Exactly solvable pieces for the spin-1/2 Heisenberg model on the orthorhombic lattice, J = (1, 2/3, 1/3)

Spins 1/2 sit on the infinite orthorhombic lattice (a simple cubic lattice with one coupling for each axis). Its 3D cell has one site (A), and A(1,0,0) is A shifted by (1,0,0) cells. Each cell's three bonds form three symmetry classes:
class 1, J₁ = 1: A–A(1,0,0) (making chains)
class 2, J₂ = 2/3: A–A(0,1,0) (making chains)
class 3, J₃ = 1/3: A–A(0,0,1) (making chains)
H = Σ J Sᵢ·Sⱼ counts each bond once, with ħ = 1. Bound the ground-state energy per site, e.

Decimal bounds are rounded outwards (lower ones down, upper ones up). Gaps and percentages come from the printed numbers.

Let cₖ be the mean of ⟨S·S⟩ over class k. The classes have 1, 1 and 1 bonds per site, so e = c₁ + (2/3)c₂ + (1/3)c₃. An operator inequality on a small piece, averaged over its symmetry copies, constrains c₁, c₂ and c₃ in any state. Minimizing e under such constraints gives a lower bound. A piece's sites are numbered as listed, and a sum of spins shares its letter with its quantum number.

Single bonds allow −3/4 ≤ c₁, c₂, c₃ ≤ 1/4, so e ≥ −3/2, with the optimum c = (−3/4, −3/4, −3/4).

Stars.
(a) On the four-arm star {A, A(1,0,0), A(−1,0,0), A(0,1,0), A(0,−1,0)}, K = S₂+S₃+S₄+S₅ and T = S₁+K give S₁·K = (1/2)T(T+1) − (1/2)K(K+1) − 3/8, with minimum −3/2 at (K, T) = (2, 3/2) (next −1 at (1, 1/2), then 0 at (0, 1/2)). Its bonds 1–2, 1–3 (class 1) and 1–4, 1–5 (class 2) give 2c₁ + 2c₂ ≥ −3/2, which the last optimum's −3 violates.
(b) The four-arm star {A, A(1,0,0), A(−1,0,0), A(0,0,1), A(0,0,−1)} has the levels of (a). Its bonds 1–2, 1–3 (class 1) and 1–4, 1–5 (class 3) give 2c₁ + 2c₃ ≥ −3/2, which the last optimum's −3 violates.
By (a) and (b), e = (1/3)(2c₁ + 2c₂) + (1/6)(2c₁ + 2c₃) ≥ −1/2 − 1/4 = −3/4, now at c = (−1/2, −1/4, −1/4).

Complete multipartite pieces.
(c) On the square {A, A(1,1,0), A(1,0,0), A(0,1,0)} (opposite corners first), K = S₁+S₂, L = S₃+S₄ and T = K+L give K·L = (1/2)T(T+1) − (1/2)L(L+1) − (1/2)K(K+1), with minimum −2 at (K, L, T) = (1, 1, 0) (next −1 at (1, 1, 1)). Its bonds 1–3, 2–4 (class 1) and 1–4, 2–3 (class 2) give 2c₁ + 2c₂ ≥ −2, which the last optimum's −3/2 satisfies.
They gain nothing, as c = (−1/2, −1/4, −1/4) still satisfies all 3 inequalities kept for these pieces. The others are 2c₁ + 2c₃ ≥ −2, from equal weights on the square {A, A(1,0,1), A(1,0,0), A(0,0,1)} (opposite corners first); and 2c₂ + 2c₃ ≥ −2, from equal weights on the square {A, A(0,1,1), A(0,1,0), A(0,0,1)} (opposite corners first).

Trial states give upper bounds.
Put A up, reversing with each step along the first, second or third axis. Then 1 of 1, 1 of 1 and 1 of 1 bonds are antiparallel, so c = (−1/4, −1/4, −1/4) and e ≤ −1/2 = −0.5.
On each antiparallel bond of class 1 or 2, with i up and j down, now apply exp(−2iθ SˣᵢSʸⱼ), and write s = sin θ, u = cos θ. These gates commute, and a partner of spin S shortens a site's mean spin by u^(2S). Summing 2S over a site's partners gives m = 4. With g = uᵐ⁻¹, a gated bond's ⟨S·S⟩ is multiplied by gᵢgⱼ + s(gᵢ + gⱼ), and any other's by u^(2S) for each partner that its ends don't share:
  c₁ = −(1/4)u⁶ − (1/2)su³
  c₂ = −(1/4)u⁶ − (1/2)su³
  c₃ = −(1/4)u⁸
At s = 0.23, c ≈ (−0.31838, −0.31838, −0.20115) and e ≤ −0.5976.

Each row keeps the pieces above it, except in the last column. Gaps run from the exact fractions above to the −0.5976 of the gated state, relative to its magnitude.
pieces added | inequalities kept for these pieces (the strongest for each left side) | e ≥ | gap | e ≥ from these and single bonds
single bonds | 6 | −1.5000 | 151% | −1.5000
stars | 16 | −0.7500 | 26% | −0.7500
complete multipartite pieces | 3 | −0.7500 | 26% | −1.0000
The last column also rests on:
  for complete multipartite pieces, e = (1/3)(2c₁ + 2c₂) + (1/6)(2c₁ + 2c₃) ≥ −2/3 − 1/3 = −1
Of the inequalities kept in all rows together, 14 aren't printed above, as no bound in the table needs them.

So −0.7500 ≤ e ≤ −0.5976. The gated state leaves slack 0.2265 in (a) and 0.4609 in (b). Multiplied by 1/3 and 1/6, that is 50% and 50% of the gap of 0.1524. With e ≤ −0.5976, single bonds and the lettered inequalities force c₁ ≤ 0.153; c₂ ≤ 0.229.

Varying J₂ alone also uses:
  2c₁ ≥ −1, from equal weights on the two-arm star {A, A(1,0,0), A(−1,0,0)}
  c₁ + 2c₂ ≥ −5/4, from equal weights on the three-arm star {A, A(1,0,0), A(0,1,0), A(0,−1,0)}
  2c₂ + c₃ ≥ −5/4, from equal weights on the three-arm star {A, A(0,1,0), A(0,−1,0), A(0,0,1)}
  2c₁ + 2c₂ + 2c₃ ≥ −2, from equal weights on the six-arm star {A, A(1,0,0), A(−1,0,0), A(0,1,0), A(0,−1,0), A(0,0,1), A(0,0,−1)}
The bound is then a broken line:
J₂ | optimal c | e ≥
0 to 1 | (−1/2, −1/4, −1/4) | −7/12 − (1/4)J₂
1 to 2 | (−1/4, −1/2, −1/4) | −1/3 − (1/2)J₂